Randomly cut springs in a harmonic Shastry–Sutherland lattice: the zero-point energy

Atoms of mass 1 on the infinite Shastry–Sutherland lattice (a square lattice with orthogonal diagonals in every second square) have one displacement x each. A site has 4 square bonds and 1 diagonal bond. A bond costs ½K(x_i − x_j)², with K = 4 (square) and 1 (diagonal). Independently, with probability 1/2, each square bond is removed.
Bound the quantum ground-state energy per atom, e, with ħ = 1.

Bounds and ranges, including those in percent, are rounded outwards (lower ends down, upper ends up). Gaps and other percentages come from the printed bounds.

Let ξ = 1 or 0 be the factor on a square bond's stiffness, so that ξ_k = ⟨ξᵏ⟩ = 1/2 for every k ≥ 1. With D the force-constant matrix in mass-weighted coordinates, e = ½ tr √D per atom. This is 1.9809 to 1.9811 if every ξ = 1, and 0.3535 to 0.3536 if every ξ = 0. It is jointly concave in the ξ's and, as a trace norm, jointly convex in their square roots. By Jensen's inequality, the uniform crystal with ξ = 1/2 gives e ≤ 1.444, and that with ξ = 1/4 = ⟨√ξ⟩² gives e ≥ 1.076. Raising one ξ lowers D^(−1/2), and with it the slope of e in any other, so e is also concave in the probability. Two pure domains thus give e ≥ 1/2 × 1.9809 + 1/2 × 0.3535 ≥ 1.167.

At most μ₀ = 1 mode per atom can have ω > 0. The moments μ_k = tr Dᵏ per atom are sums over closed walks on the springs. Staying on one has the weight K(1/m_i + 1/m_j), and stepping to another at the same atom ±K/m. Using one square bond j times brings a factor ξ_j:
μ₁ = 1 + 16ξ₁ = 9
μ₂ = 2 + 32ξ₁ + 128ξ₂ + 192ξ₁² = 130
μ₃ = 4 + 96ξ₁ + 384ξ₂ + 480ξ₁² + 1024ξ₃ + 4608ξ₁ξ₂ + 1536ξ₁³ = 2220
μ₄ = 8 + 256ξ₁ + 1280ξ₂ + 2048ξ₁² + 4096ξ₃ + 16384ξ₁ξ₂ + 2048ξ₁³ + 8192ξ₄ + 49152ξ₁ξ₃ + 27648ξ₂² + 79872ξ₁²ξ₂ + 8192ξ₁⁴ = 41480

Now 2e sums ω over the modes, and μ_k sums ω²ᵏ. By Hölder's inequality, e ≤ ½√(μ₀μ₁) ≤ 1.5000 and e ≥ ½√(μ₁³/μ₂) ≥ 1.1840. Polynomials that are nonnegative for ω ≥ 0 and have no odd power beyond ω, summed over the modes, do better:
(ω − 2)²(ω − 4)²(ω² + 12ω + 44) = ω⁶ − 48ω⁴ + 1200ω² − 3456ω + 2816 ≥ 0, so 6912e ≤ 2816μ₀ + 1200μ₁ − 48μ₂ + μ₃, or e ≤ 1.3884.
ω(ω − 3)²(ω − 5)²(79ω³ + 1264ω² + 7201ω + 15360) = 79ω⁸ − 5597ω⁶ + 145549ω⁴ − 2066175ω² + 3456000ω ≥ 0, so 6912000e ≥ 2066175μ₁ − 145549μ₂ + 5597μ₃ − 79μ₄, or e ≥ 1.2764.

Such polynomials with n double roots need the moments up to μ_2n, and the best roots are Gauss nodes. The moments are exact, from an expansion in the fluctuations of ξ with the listed number of terms.
n | μ_2n/μ_(2n−1) | terms | e ≥ | e ≤ | gap/upper bound | seconds from n − 1 to n
2 | 18.7 | 123 | 1.287 | 1.387 | 7.2% | 0.003
3 | 20.7 | 931 | 1.320 | 1.366 | 3.4% | 0.006
4 | 21.9 | 6706 | 1.3344 | 1.3595 | 1.8% | 0.02
5 | 22.8 | 46722 | 1.3413 | 1.3567 | 1.1% | 0.2
6 | 23.4 | 318676 | 1.3453 | 1.3553 | 0.74% | 2
7 | 23.9 | 2145222 | 1.3477 | 1.3546 | 0.51% | 16
In all, 1.3477 ≤ e ≤ 1.3546.

The random mixture lies 15.4% to 16.1% above two pure domains. At other probabilities, with n = 6:
probability | μ₁ | μ₂ | e ≥ | e ≤ | excess over domains
0.1 | 15.4 | 301.52 | 1.8692 | 1.8725 | 2.7% to 3.0%
0.25 | 13 | 230 | 1.6911 | 1.6956 | 7.4% to 7.8%
0.75 | 5 | 54 | 0.9121 | 0.9362 | 19.9% to 23.2%
0.9 | 2.6 | 19.92 | 0.5939 | 0.5995 | 15.0% to 16.2%